The quadrupole moment Θ_xx of difluorocarbene from energy bounds alone

Difluorocarbene, CF₂, lies in the yz plane, with z pointing from C along the bisector of its two equal bonds. It has C–F = 1.30 Å and ∠FCF = 105°. Ĥ is the Coulomb Hamiltonian of 14 electrons (10 more are frozen) in 10 orbitals: 4a₁² 3b₂² 5a₁² 1b₁² 1a₂² 4b₂² 6a₁² of Hartree–Fock (RHF) in cc-pVDZ, and the 3 virtual combinations closest to the STO-3G space. Its rounded integrals define a finite-basis problem, not the continuum one. Energies are in mEh, with totals counted from E(RHF) = −236.673 Eh. The Fock levels are 4a₁ −961 (76% on F), 3b₂ −823 (82% on F), 5a₁ −795 (85% on F), 1b₁ −774 (84% on F), 1a₂ −693 (100% on F), 4b₂ −679 (100% on F), 6a₁ −472 (77% on C), 2b₁ 153 (84% on C), 5b₂ 521 (71% on C) and 7a₁ 574 (64% on C). Percentages are uncertified weights of orbitals on sets of like atoms and, below, of vectors in excitations i → a of the RHF determinant (only the largest are listed).

ψ is the lowest of 1294 ¹A₁ states (in C₂v), and A is the quadrupole moment Θ_xx, ½Σq(3x² − r²) over all charges q, about the centre of nuclear charge (in ea₀²). Operators are projected on these states. Enclose ⟨A⟩ in ψ from the concavity of the lowest energy of Ĥ + λA, using a sharp floor under the second level and these trial states, found anew at each λ in fixed orbitals: configuration interaction truncated by excitation rank. Bounds are rounded outwards. Widths are taken from the printed bounds; other table entries, intermediate steps and diagnostics use unrounded values.

As exceptions, the worked example's bounds on ⟨A⟩, its δ, each λ* and ratios quoted in the text come from the printed numbers. The Ritz bound U is rounded up, and Temple's L down.

Shell by shell, RHF gives −23.867 (nuclei and frozen electrons) + 2×2.143 (4a₁) + 2×2.211 (3b₂) + 2×2.070 (5a₁) + 2×0.891 (1b₁) + 2×1.341 (1a₂) + 2×2.390 (4b₂) + 2×1.937 (6a₁) ≈ 2.10. A's spectrum lies between A₋ = −8.6 and A₊ = 5. With ψ as a trial state, the lowest ¹A₁ level of Ĥ + λ(A − 2.1) obeys E₀(λ) ≤ E₀(0) + λ(⟨A⟩ − 2.1). So ⟨A⟩ is enclosed by a Ritz bound U ≥ E₀(0) and Temple's L = E − σ²/(β − E) ≤ E₀(±λ), where E and σ are a trial state's mean energy and spread. β is the second level (at λ = 0, 86% 6a₁² → 2b₁²) rounded down, and is proved by an untimed Cholesky factorization after lifting the lowest state. λ is in mEh per ea₀².

CISDT (308 functions) has U = −72.74. At λ = 50, L = −102.260 − 84.632²/(196 + 102.260) ≈ −126.28, so ⟨A⟩ ≥ 2.1 + (−126.28 + 72.74)/50 ≈ 1.0. At λ = −50, L = −67.677 − 54.257²/(463 + 67.677) ≈ −73.23, so ⟨A⟩ ≤ 2.1 + (−72.74 + 73.23)/50 ≈ 2.2.
λ | E | σ | β | L | ⟨A⟩
−200 | −167.87 | 49.3 | 488 | −171.58 | ≤ 2.6
−100 | −83.81 | 47.1 | 481 | −87.74 | ≤ 2.3
−50 | −67.68 | 54.3 | 463 | −73.23 | ≤ 2.2
−20 | −67.97 | 61.7 | 441 | −75.45 | ≤ 2.3
−10 | −69.88 | 64.5 | 419 | −78.41 | ≤ 2.7
0 | −72.74 | 67.6 | 386 | −82.70 | –
10 | −76.58 | 70.7 | 350 | −88.32 | ≥ 0.5
20 | −81.43 | 74.0 | 312 | −95.36 | ≥ 0.9
50 | −102.26 | 84.6 | 196 | −126.28 | ≥ 1.0
100 | −160.23 | 107 | −6 | −234.19 | ≥ 0.4
200 | −460.40 | 210 | −342 | −833.80 | ≥ −1.8

Summed over excited states, the uncertified curvature −E₀″(0) is χ = 2×1.07²/507 (64% 1b₁ → 2b₁) + 2×0.732²/1095 (53% 1b₁ 6a₁ → 2b₁ 7a₁) + 2×0.893²/1116 (33% 1b₁ 6a₁ → 2b₁ 7a₁) + 2×0.921²/1127 (22% 4a₁ → 7a₁) + … ≈ 0.00992. If the uncertainty δ = U − L(0) = 9.96 and χ stayed constant, ±λ would give a width of 2δ/λ + χλ, which is least, 0.89, at λ* = √(19.92/0.00992) ≈ 45. Of the actual 1.2, rounding aside, about 49% comes from the errors of L, 46% from curvature and the rest from the error of U. Upper bounds E cannot replace L: doing so at λ = ±2 would claim [1.7557, 1.7752], and miss the true 1.7508.

For each trial space, trying round λ in a range set by λ*, the excitation gap and A's spread, and with the width in units of 0.350, the distance from RHF's 2.101 to the uncertified true 1.751:
trial | dimension | ms each | δ | λ* | best λ tried | lower | upper | width
RHF | 1 | <0.1 | 330 | 260 | 50, −200 | A₋ | A₊ | 39
CISD | 74 | 0.4 | 38 | 88 | 50, −100 | 0.2 | 2.6 | 6.9
CISDT | 308 | 3 | 10 | 45 | ±50 | 1.0 | 2.2 | 3.4
CISDTQ | 785 | 32 | 0.79 | 13 | ±10 | 1.61 | 1.88 | 0.77
CISDTQ5 | 1155 | 110 | 0.037 | 2.7 | ±2 | 1.722 | 1.779 | 0.16

From CISDT to CISDTQ5, δ shrinks 270-fold and the width 21-fold. The RHF value, 2.1009, is first excluded by CISDTQ, and CISDTQ5 proves that correlation in this space lowers ⟨A⟩ by 0.321 to 0.379 ea₀². ⟨A⟩ is positive, as CISD is the first to prove. Of the uncertified shift, −0.350, changes of occupation (chiefly 1b₁ −0.016, 6a₁ −0.044, 2b₁ +0.059, 5b₂ +0.027 and 7a₁ +0.024) supply −0.138. The other −0.212 is off-diagonal, A_pq times the density matrix, with its largest terms from 1b₁–2b₁ (2×0.866×(−0.0751) ≈ −0.13), 4a₁–7a₁ (2×1.07×(−0.0200) ≈ −0.043) and 6a₁–7a₁ (2×0.333×(−0.0463) ≈ −0.031).

Varying C–F, with new orbitals but λ kept near its best value above, CISDTQ5 gives:
C–F | RHF value | β − U | δ | λ | lower | upper
1.10 Å | 1.8 | 584 | 0.0066 | ±2 | 1.619 | 1.638
1.30 Å | 2.1 | 460 | 0.037 | ±2 | 1.722 | 1.779
1.50 Å | 2.41 | 333 | 0.21 | ±5 | 1.73 | 1.90
1.80 Å | 2.86 | 175 | 1.8 | ±10 | 1.44 | 2.08
2.10 Å | 3.29 | 88 | 8.4 | ±10 | 0.3 | 2.5